Building the Kantorovich potential of three electrons on 10 sites of a face-centred cubic lattice

A finite lattice model has three electrons, at most one per site. With coordinates in units of 1/√2, the sites are A (0,4,0), B (0,0,2), C (2,2,2), D (1,3,2), E (0,1,3), F (1,2,3), G (0,3,3), H (2,3,3), J (2,2,4), K (1,3,4). The Coulomb pair energy 60/r is rounded to w = 60, 42, 35, 30, 27, 24, 23, 20, 19, 17 at squared distances r² = 1, 2, 3, 4, 5, 6, 7, 9, 10, 12. The mean occupations are ρ = A 0.1, B 0.15, C 0.35, D 0.4, E 0.3, F 0.45, G 0.35, H 0.35, J 0.25, K 0.3. A plan is a mixture of configurations (lists of occupied sites) with these means, and V is the least mean repulsion of any plan. No quantum state with these occupations has less.

The pair energies are
   B  C  D  E  F  G  H  J  K
A 19 24 35 20 23 27 23 17 20
B    30 27 60 35 27 23 24 23
C       60 35 60 35 60 42 35
D          35 60 60 60 35 42
E             60 42 30 35 35
F                60 60 60 60
G                   42 35 60
H                      60 60
J                         60

Given any potential u on the sites, call a configuration's repulsion minus its sum of u its net energy. If c is the lowest of the 120 net energies, averaging gives V ≥ c + Σ u_i ρ_i. Start from the Hartree potential Σ_{j≠i} w_ij ρ_j, rounded: u = A 69, B 87, C 123, D 129, E 109, F 146, G 124, H 134, J 123, K 129. The lowest is CGJ, with c = 112 − 123 − 124 − 123 = −258, so V ≥ −258 + 372.75 = 114.75.

If every lowest configuration has at most k electrons in a set S, but ρ(S) > k, raising u on S by δ gains δ(ρ(S) − k), until a fuller configuration ties. Each step scans many sets for an S with a large gain. It lists the configurations that are lowest, then one that ties with them soonest and its present net energy.
1. S = CDFH has ρ = 1.55 but gets 1 from CGJ. BFH has 2 there, at 118 − 87 − 146 − 134 = −249, so δ = 9. Now u = (69, 87, 132, 138, 109, 155, 124, 143, 123, 129), c = −267, V ≥ 119.7.
2. S = ADFG has ρ = 1.3 but gets 1 from BFH, CGJ. AFH has 2 there, at 106 − 69 − 155 − 143 = −261, so δ = 6. Now u = (75, 87, 132, 144, 109, 161, 130, 143, 123, 129), c = −273, V ≥ 121.5.
3. S = CDEHK has ρ = 1.7 but gets 1 from AFH, BFH, CGJ, DFJ. DEH has 3 there, at 125 − 144 − 109 − 143 = −271, so δ = 2/2 = 1. Now u = (75, 87, 133, 145, 110, 161, 130, 144, 123, 130), c = −274, V ≥ 122.2.
4. S = CEF has ρ = 1.1 but gets 1 from AFH, BFH, CGJ, DEH, DFJ, DFK. CFG has 2 there, at 155 − 133 − 161 − 130 = −269, so δ = 5. Now u = (75, 87, 138, 145, 115, 166, 130, 144, 123, 130), c = −279, V ≥ 122.7.
5. S = ABEGK has ρ = 1.2 but gets at most 1 from AFH, BFH, CFG, CFK, CGJ, DEH, DFJ, DFK. CEK has 2 there, at 105 − 138 − 115 − 130 = −278, so δ = 1. Now u = (76, 88, 138, 145, 116, 166, 131, 144, 123, 131), c = −280, V ≥ 122.9.

The lowest configurations can now be mixed into ρ, and such a plan attains the bound:
probability | configuration | repulsion | sum of u
0.25 | CGJ | 35 + 42 + 35 = 112 | 392
0.2 | DEK | 35 + 42 + 35 = 112 | 392
0.15 | BFH | 35 + 23 + 60 = 118 | 398
0.1 | AFH | 23 + 23 + 60 = 106 | 386
0.1 | CFG | 60 + 35 + 60 = 155 | 435
0.1 | DEH | 35 + 60 + 30 = 125 | 405
0.1 | DFK | 60 + 42 + 60 = 162 | 442
Hence V = 0.25·112 + 0.2·112 + 0.15·118 + 0.1·106 + 0.1·155 + 0.1·125 + 0.1·162 = 122.9, which is 63.45 below the mean field, Σ_{i<j} w_ij ρ_i ρ_j ≈ 186.35. Relative to that 63.45, the gap was 13% initially, 5.0% after step 1, 1.1% after step 3 and 0.32% after step 4.

Since c doesn't depend on ρ, the same u is a tangent bound for every other density:
charge moved | tangent bound | exact | an optimal plan
0.1 from B to E | 122.9 + 0.1·28 = 125.7 | 125.9 | 0.2 DEK + 0.15 CGJ + 0.1 AFH + 0.1 CFG + 0.1 CFK + 0.1 DEH + 0.1 DEJ + 0.1 FGH + 0.05 BFH
0.1 from D to B | 122.9 − 0.1·57 = 117.2 | 117.2 | 0.3 DEK + 0.25 BFH + 0.25 CGJ + 0.1 AFH + 0.1 CFG
0.2 from J to D | 122.9 + 0.2·22 = 127.3 | 129.05 | 0.2 DEK + 0.15 BDF + 0.15 CFG + 0.1 AFH + 0.1 CDK + 0.1 CGH + 0.1 DEH + 0.05 DGJ + 0.05 FGH
0.35 from H to C | 122.9 − 0.35·6 = 120.8 | 122.35 | 0.2 CFG + 0.15 BDF + 0.15 CEK + 0.15 CGJ + 0.1 ACF + 0.1 CDK + 0.1 DEJ + 0.05 DEK